Three-index conditions on a few orbitals: triacetylene (C₆H₂), (8e, 8o)

The model geometry is linear, with these bond lengths in Å: C1–C2, C5–C6 1.21; C2–C3, C4–C5 1.35; C3–C4 1.22; C1–H1, C6–H2 1.05. H is the Coulomb Hamiltonian of 8 electrons in the 8 natural orbitals of a ¹Ag CASSCF/cc-pVDZ solution, with 15 inner orbitals (7 ag, 6 b₁u, 1 b₂u, 1 b₃u) kept full. This finite model is defined by its integrals in double precision, and its lower bounds say nothing about the continuum.

Orbitals (D2h labels; main atomic weights):
1 (b₂g), 2 (b₃g): π(C1–C2, C5–C6); C2/C5 2p 52%, C1/C6 2p 43%
3 (b₂u), 4 (b₃u): π(C1–C2, C5–C6); C1/C6 2p 55%, C2/C5 2p 44%
5 (b₂g), 6 (b₃g): π*(C1–C2, C5–C6); C1/C6 2p 57%, C2/C5 2p 39%
7 (b₂u), 8 (b₃u): π*(C1–C2, C5–C6); C2/C5 2p 50%, C1/C6 2p 45%

The determinant Φ with occupations |22220000⟩ lies at −228.1866 hartree. E is H's lowest singlet eigenvalue, in millihartree (mEh) from there, and −E will be called the correlation energy. On which orbitals must T1 and T2′ be imposed to mend the DQG lower bound?

Energy bounds are rounded outwards (lower ones down, upper ones up). The gaps and percentages that follow come from the printed numbers.

⟨H⟩ is linear in the one- and two-electron density matrices (the moments), so its minimum under conditions that every state obeys is a lower bound, here certified in interval arithmetic. The minimizing moments are called the optimum. With annihilators a, occupations n = a†a and their total N, ⟨B†B⟩ ≥ 0 for any linear combination B of monomials aa (D), a†a† (Q) or a†a (G). For aaa (T1) or a†aa (T2), the three-electron terms cancel in ⟨B†B + BB†⟩ ≥ 0. T2′ is ⟨B†B + CC†⟩ ≥ 0, where C is of type a†aa and B adds single annihilators to it. The moments are spin-invariant, and obey the sum rules ⟨X(N − 8)⟩ = ⟨XS_z⟩ = 0 for X = 1 or a†a.

Full CI (468 ¹Ag functions) gives a state Ψ with the leading weights |22220000⟩ 0.884, |21120110⟩ 0.016, |12211001⟩ 0.016, |22111100⟩ 0.0076, |22202000⟩ 0.0059, |22020200⟩ 0.0059 and occupations 1.942, 1.942, 1.935, 1.935, 0.068, 0.068, 0.055, 0.055. Ψ proves E ≤ −137.662 and is numerically exact, so a lower bound's gap to that is its own slack. DQG gives E ≥ −144.33 in 0.09 s, a gap of 6.668 mEh, or 4.8% of the correlation energy.

Restricted to k orbitals, T1 and T2′ are matrices with one row for each operator, or k(2k² − k + 1) spin-adapted rows. The DQG optimum, with (uncertified) occupations 1.938, 1.938, 1.926, 1.926, 0.076, 0.076, 0.060, 0.060, violates them by over 10⁻⁵ on 0 of the 28 pairs, 8 of the 56 triples and 43 of the 70 quadruples of orbitals. An eigenvalue is the least value of a condition's mean square over B with coefficients of norm 1. Each line below adds the conditions on one of the most violated sets to DQG, or on all sets of a size at once, as separate matrices.
orbitals | rows | lowest eigenvalue | E ≥ | DQG gap closed
{1,6,7} | 48 | −0.00098 | −144.33 | 0%
{2,5,8} | 48 | −0.00098 | −144.33 | 0%
{1,5,8} | 48 | −0.00071 | −144.33 | 0%
{3,4,5,6} | 116 | −0.0088 | −144.29 | 0.6%
{1,2,7,8} | 116 | −0.0080 | −144.29 | 0.6%
{1,4,5,8} | 116 | −0.0036 | −144.25 | 1.2%
{2,3,6,7} | 116 | −0.0036 | −144.25 | 1.2%
all pairs | 392 | – | −144.33 | 0%
all triples | 2688 | – | −144.32 | 0.1%
all quadruples | 8120 | – | −144.14 | 2.8%

Now grow the best of those quadruples, 2, 3 [π(C1–C2, C5–C6)] and 6, 7 [π*(C1–C2, C5–C6)], by adding each time the orbital that exposes the lowest eigenvalue. The DQG optimum violates T1 on the set. For B = a₇↑a₆↑a₂↑ (braces are anticommutators), {B†, B} = n₂↑n₆↑n₇↑ + (1−n₂↑)(1−n₆↑)(1−n₇↑) = 1 − n₂↑ − n₆↑ − n₇↑ + n₂↑n₆↑ + n₂↑n₇↑ + n₆↑n₇↑ has the mean 0.0011 in Ψ, but −0.0007 in that optimum.
The DQG optimum violates T2′ on the set. Take B₁ = a†₆↓a₇↑a₃↑, B₂ = a†₇↓a₆↑a₃↑ and B₃ = a†₇↓a₇↑a₂↑.
rounded mean of | Ψ | DQG
{B₁†, B₁} = n₃↑(1−n₆↓)n₇↑ + (1−n₃↑)n₆↓(1−n₇↑) = n₆↓ − n₃↑n₆↓ + n₃↑n₇↑ − n₆↓n₇↑ | 0.0156 | 0.0164
{B₂†, B₂} = n₃↑n₆↑(1−n₇↓) + (1−n₃↑)(1−n₆↑)n₇↓ | 0.0158 | 0.0126
{B₃†, B₃} = n₂↑n₇↑(1−n₇↓) + (1−n₂↑)(1−n₇↑)n₇↓ | 0.0159 | 0.0101
{B₁†, B₂} = −[n₃↑ + (1−n₃↑)]a†₇↑a†₇↓a₆↓a₆↑ = −a†₇↑a†₇↓a₆↓a₆↑ | −0.0092 | −0.0073
{B₁†, B₃} = −[n₇↑ + (1−n₇↑)]a†₃↑a†₇↓a₆↓a₂↑ = −a†₃↑a†₇↓a₆↓a₂↑ | −0.0100 | −0.0117
{B₂†, B₃} = [(1−n₇↓) + n₇↓]a†₃↑a†₆↑a₇↑a₂↑ = a†₃↑a†₆↑a₇↑a₂↑ | 0.0145 | 0.0112
For B = B₁ − B₂ + 2B₃, the last column gives ⟨B†B + BB†⟩ = 0.0164 + 0.0126 + 4×0.0101 + 2×0.0073 − 4×0.0117 − 4×0.0112 = −0.0076, against 0.0154 in Ψ. With 116 rows on {2,3,6,7} (0.1 s), E ≥ −144.25: 1.2% of the DQG gap is closed.

Adding orbital 1, 4, 5 or 8 would expose an eigenvalue of −0.0032, −0.0020, −0.0026 or −0.0043, so 8 [π*(C1–C2, C5–C6)] is next. The previous optimum violates T1 on the enlarged set. Take B₁ = a₈↓a₇↑a₃↑ and B₂ = a₈↓a₆↑a₂↑.
rounded mean of | Ψ | optimum
{B₁†, B₁} = n₃↑n₇↑n₈↓ + (1−n₃↑)(1−n₇↑)(1−n₈↓) = 1 − n₃↑ − n₇↑ − n₈↓ + n₃↑n₇↑ + n₃↑n₈↓ + n₇↑n₈↓ | 0.0175 | 0.0236
{B₂†, B₂} = n₂↑n₆↑n₈↓ + (1−n₂↑)(1−n₆↑)(1−n₈↓) | 0.0134 | 0.0026
{B₁†, B₂} = [n₈↓ + (1−n₈↓)]a†₃↑a†₇↑a₆↑a₂↑ = a†₃↑a†₇↑a₆↑a₂↑ | 0.0139 | 0.0112
In the last column the cross term's size exceeds the Cauchy–Schwarz limit √(0.0236×0.0026) = 0.0078. For B = B₁ − 2B₂, ⟨B†B + BB†⟩ = 0.0236 + 4×0.0026 − 4×0.0112 = −0.0108, against 0.0155 in Ψ.
The previous optimum violates T2′ on the enlarged set. Take B₁ = a†₈↓a₆↑a₂↑ and B₂ = a†₈↓a₇↑a₃↑.
rounded mean of | Ψ | optimum
{B₁†, B₁} = n₂↑n₆↑(1−n₈↓) + (1−n₂↑)(1−n₆↑)n₈↓ = n₈↓ + n₂↑n₆↑ − n₂↑n₈↓ − n₆↑n₈↓ | 0.0171 | 0.0234
{B₂†, B₂} = n₃↑n₇↑(1−n₈↓) + (1−n₃↑)(1−n₇↑)n₈↓ | 0.0129 | 0.0024
{B₁†, B₂} = [(1−n₈↓) + n₈↓]a†₂↑a†₆↑a₇↑a₃↑ = a†₂↑a†₆↑a₇↑a₃↑ | 0.0139 | 0.0112
In the last column the cross term's size exceeds the Cauchy–Schwarz limit √(0.0234×0.0024) = 0.0075. For B = B₁ − 2B₂, ⟨B†B + BB†⟩ = 0.0234 + 4×0.0024 − 4×0.0112 = −0.0118, against 0.0131 in Ψ. With 230 rows on {2,3,6,7,8} (0.2 s), E ≥ −144.12: 3.1% of the DQG gap is closed.

Adding orbital 1, 4 or 5 would expose an eigenvalue of −0.0076, −0.0071 or −0.0055, so 1 [π(C1–C2, C5–C6)] is next. The previous optimum violates T1 on the enlarged set. Take B₁ = a₈↓a₃↑a₂↑, B₂ = a₆↑a₂↑a₁↓ and B₃ = a₇↑a₃↑a₁↓.
rounded mean of | Ψ | optimum
{B₁†, B₁} = n₂↑n₃↑n₈↓ + (1−n₂↑)(1−n₃↑)(1−n₈↓) = 1 − n₂↑ − n₃↑ − n₈↓ + n₂↑n₃↑ + n₂↑n₈↓ + n₃↑n₈↓ | 0.0193 | 0.0223
{B₂†, B₂} = n₁↓n₂↑n₆↑ + (1−n₁↓)(1−n₂↑)(1−n₆↑) | 0.0176 | 0.0193
{B₃†, B₃} = n₁↓n₃↑n₇↑ + (1−n₁↓)(1−n₃↑)(1−n₇↑) | 0.0133 | 0.0079
{B₁†, B₂} = −[n₂↑ + (1−n₂↑)]a†₃↑a†₈↓a₆↑a₁↓ = −a†₃↑a†₈↓a₆↑a₁↓ | −0.0067 | −0.0047
{B₁†, B₃} = [n₃↑ + (1−n₃↑)]a†₂↑a†₈↓a₇↑a₁↓ = a†₂↑a†₈↓a₇↑a₁↓ | −0.0057 | −0.0108
{B₂†, B₃} = [n₁↓ + (1−n₁↓)]a†₂↑a†₆↑a₇↑a₃↑ = a†₂↑a†₆↑a₇↑a₃↑ | 0.0139 | 0.0118
For B = B₁ − B₂ + 2B₃, the last column gives ⟨B†B + BB†⟩ = 0.0223 + 0.0193 + 4×0.0079 + 2×0.0047 − 4×0.0108 − 4×0.0118 = −0.0078, against 0.0251 in Ψ.
The previous optimum violates T2′ on the enlarged set. Take B₁ = a†₈↓a₇↑a₆↑, B₂ = a†₁↓a₇↑a₃↑ and B₃ = a†₁↓a₆↑a₂↑.
rounded mean of | Ψ | optimum
{B₁†, B₁} = n₆↑n₇↑(1−n₈↓) + (1−n₆↑)(1−n₇↑)n₈↓ = n₈↓ + n₆↑n₇↑ − n₆↑n₈↓ − n₇↑n₈↓ | 0.0189 | 0.0217
{B₂†, B₂} = (1−n₁↓)n₃↑n₇↑ + n₁↓(1−n₃↑)(1−n₇↑) | 0.0171 | 0.0194
{B₃†, B₃} = (1−n₁↓)n₂↑n₆↑ + n₁↓(1−n₂↑)(1−n₆↑) | 0.0129 | 0.0081
{B₁†, B₂} = [n₇↑ + (1−n₇↑)]a†₁↓a†₆↑a₈↓a₃↑ = a†₁↓a†₆↑a₈↓a₃↑ | 0.0067 | 0.0047
{B₁†, B₃} = −[n₆↑ + (1−n₆↑)]a†₁↓a†₇↑a₈↓a₂↑ = −a†₁↓a†₇↑a₈↓a₂↑ | 0.0057 | 0.0108
{B₂†, B₃} = [(1−n₁↓) + n₁↓]a†₃↑a†₇↑a₆↑a₂↑ = a†₃↑a†₇↑a₆↑a₂↑ | 0.0139 | 0.0118
For B = B₁ + B₂ − 2B₃, the last column gives ⟨B†B + BB†⟩ = 0.0217 + 0.0194 + 4×0.0081 + 2×0.0047 − 4×0.0108 − 4×0.0118 = −0.0075, against 0.0226 in Ψ. With 402 rows on {1,2,3,6,7,8} (0.3 s), E ≥ −143.74: 8.8% of the DQG gap is closed.

Adding orbital 4 or 5 would expose an eigenvalue of −0.0080 or −0.0081, so 5 [π*(C1–C2, C5–C6)] is next. With 644 rows on {1,2,3,5,6,7,8} (0.5 s), E ≥ −142.81: 23% of the DQG gap is closed.

Orbital 4 [π(C1–C2, C5–C6)] comes last. With 968 rows on {1,2,3,4,5,6,7,8} (1.2 s), E ≥ −138.999: 80% of the DQG gap is closed, and 1.337 mEh (0.97% of the correlation energy) is left.

Leaving one orbital out loses part of the full gain, from DQG to T1 and T2′ on all orbitals:
orbital | occupation in Ψ | E ≥ | share of the full gain lost
1 [π(C1–C2, C5–C6)] | 1.942 | −142.79 | 71%
2 [π(C1–C2, C5–C6)] | 1.942 | −142.79 | 71%
3 [π(C1–C2, C5–C6)] | 1.935 | −142.81 | 71%
4 [π(C1–C2, C5–C6)] | 1.935 | −142.81 | 71%
5 [π*(C1–C2, C5–C6)] | 0.068 | −142.85 | 72%
6 [π*(C1–C2, C5–C6)] | 0.068 | −142.85 | 72%
7 [π*(C1–C2, C5–C6)] | 0.055 | −142.83 | 72%
8 [π*(C1–C2, C5–C6)] | 0.055 | −142.83 | 72%